A one-dimensional mixture of two Bose gases and two Fermi gases with contact repulsion

Spinless particles fill an infinite line, with ħ = 1, total density 1 and pair potentials λc δ(x − x′). We bound the ground-state energy per particle, E, at λ = 0.02, 0.2, 1 and 5.

Species | Density | Mass | c with A | c with B | c with C | c with D
A (boson) | 0.4 | 1 | 3 | 3 | 0 | 1
B (boson) | 0.2 | 2 | 3 | 6 | 2 | 1
C (fermion) | 0.1 | 5 | 0 | 2 | – | 3
D (fermion) | 0.3 | 2 | 1 | 1 | 3 | –

Bounds on E and e(γ) are rounded outwards (lower ones down, upper ones up). Gaps come from the printed numbers.

A Lieb–Liniger gas of density n, inverse mass μ and coupling g has the energy density μn³e(γ)/2, with γ = g/(μn). Here e rises from γ at weak coupling to π²/3, and is enclosed from its integral equation, at the unrounded γ. The lowest state of any symmetry is bosonic, so this is a lower bound for any set of species that share μ and g. Split H into such pieces, where the μ's of those that hold a species add to at most its 1/mass, and the g's of those that hold a pair to at most its λc. The pieces' energies add to a lower bound. Like fermions never meet, so their coupling counts as ∞.

λ | Piece | n | μ | g | γ | e(γ) ≥ | Energy
0.02 | ABD | 0.9 | 0.025 | 0.02 | 0.889 | 0.58352 | 0.005317
0.02 | AB | 0.6 | 0.34 | 0.04 | 0.196 | 0.16171 | 0.005938
0.02 | BC | 0.3 | 0.093 | 0.04 | 1.43 | 0.83493 | 0.001048
0.02 | CD | 0.4 | 0.018 | 0.06 | 8.33 | 2.1773 | 0.001254
0.02 | B | 0.2 | 0.042 | 0.02 | 2.38 | 1.1753 | 0.000197
0.02 | C | 0.1 | 0.089 | ∞ | ∞ | 3.2898 | 0.000146
0.02 | D | 0.3 | 0.457 | ∞ | ∞ | 3.2898 | 0.020296
So E ≥ 0.0341.
0.2 | ABD | 0.9 | 0.17 | 0.2 | 1.31 | 0.7809 | 0.0484
0.2 | AB | 0.6 | 0.31 | 0.375 | 2.02 | 1.055 | 0.0353
0.2 | BC | 0.3 | 0.02 | 0.4 | 66.7 | 3.101 | 0.0008
0.2 | CD | 0.4 | 0.175 | 0.6 | 8.57 | 2.198 | 0.0123
0.2 | A | 0.4 | 0.52 | 0.025 | 0.120 | 0.1034 | 0.0017
0.2 | C | 0.1 | 0.005 | ∞ | ∞ | 3.289 | 8×10⁻⁶
0.2 | D | 0.3 | 0.155 | ∞ | ∞ | 3.289 | 0.0069
So E ≥ 0.105. Unused coupling: AB 0.025, BB 0.225.
1 | ABD | 0.9 | 0.32 | 1 | 3.47 | 1.468 | 0.1712
1 | AB | 0.6 | 0.18 | 1 | 9.26 | 2.255 | 0.0438
1 | CD | 0.4 | 0.18 | 3 | 41.7 | 2.996 | 0.0173
1 | A | 0.4 | 0.5 | 1 | 5.00 | 1.768 | 0.0283
1 | C | 0.1 | 0.02 | ∞ | ∞ | 3.289 | 0.00003
So E ≥ 0.260. Unused coupling: AB 1, BB 4, BC 2.
5 | ABD | 0.9 | 0.5 | 5 | 11.1 | 2.383 | 0.4343
5 | A | 0.4 | 0.5 | 10 | 50.0 | 3.042 | 0.0487
5 | C | 0.1 | 0.2 | ∞ | ∞ | 3.289 | 0.0003
So E ≥ 0.483. Unused coupling: AB 10, BB 25, BC 10, CD 15.

From above, a group of species shares one Lieb–Liniger wavefunction, with μ averaged over its particles and g over its pairs. Groups that overlap are independent, and add the mean field λc n n′ for each two of their species. Separate domains divide the line; n is then the density inside one, and its energy is weighted by its share.

λ | Group | Domain (share) | n | μ | g | γ | e(γ) ≤ | Energy
0.02 | AB | 1 (1) | 0.6 | 5/6 | 1/15 | 0.133 | 0.1139 | 0.01025
0.02 | C | 1 (1) | 0.1 | 0.2 | ∞ | ∞ | 3.290 | 0.00033
0.02 | D | 1 (1) | 0.3 | 0.5 | ∞ | ∞ | 3.290 | 0.02221
Mean field adds 0.00620, so E ≤ 0.0390.
0.2 | AB | 1 (1) | 0.6 | 5/6 | 2/3 | 1.33 | 0.7925 | 0.0713
0.2 | C | 1 (1) | 0.1 | 0.2 | ∞ | ∞ | 3.290 | 0.0003
0.2 | D | 1 (1) | 0.3 | 0.5 | ∞ | ∞ | 3.290 | 0.0222
Mean field adds 0.0620, so E ≤ 0.156.
1 | A | 1 (0.76) | 10/19 | 1 | 3 | 5.70 | 1.877 | 0.1040
1 | CD | 1 (0.76) | 10/19 | 0.425 | ∞ | ∞ | 3.290 | 0.0775
1 | B | 2 (0.24) | 5/6 | 0.5 | 6 | 14.4 | 2.549 | 0.0885
Mean field adds 0.1579, so E ≤ 0.428.
5 | A | 1 (0.48) | 5/6 | 1 | 15 | 18.0 | 2.672 | 0.3711
5 | C | 1 (0.48) | 5/24 | 0.2 | ∞ | ∞ | 3.290 | 0.0014
5 | B | 2 (0.2) | 1 | 0.5 | 30 | 60.0 | 3.082 | 0.1541
5 | D | 3 (0.32) | 15/16 | 0.5 | ∞ | ∞ | 3.290 | 0.2169
So E ≤ 0.744.

Method | λ = 0.02 | λ = 0.2 | λ = 1 | λ = 5
E ≥, pieces of one species (0.03 s per λ) | 0.0280 | 0.054 | 0.095 | 0.123
E ≥, pieces of up to two species (0.08 s) | 0.0330 | 0.092 | 0.222 | 0.376
E ≥, pieces of up to three species (0.1 s) | 0.0341 | 0.105 | 0.260 | 0.483
E ≥, pieces of up to four species (0.1 s) | 0.0341 | 0.105 | 0.260 | 0.483
E ≤, all independent | 0.0391 | 0.166 | 0.646 | 2.874
E ≤, one group | 1.1022 | 1.103 | 1.103 | 1.103
E ≤, all apart | 0.1270 | 0.345 | 0.656 | 0.918
E ≤, best grouping | 0.0390 | 0.156 | 0.428 | 0.744
best gap/upper bound | 13% | 33% | 39% | 35%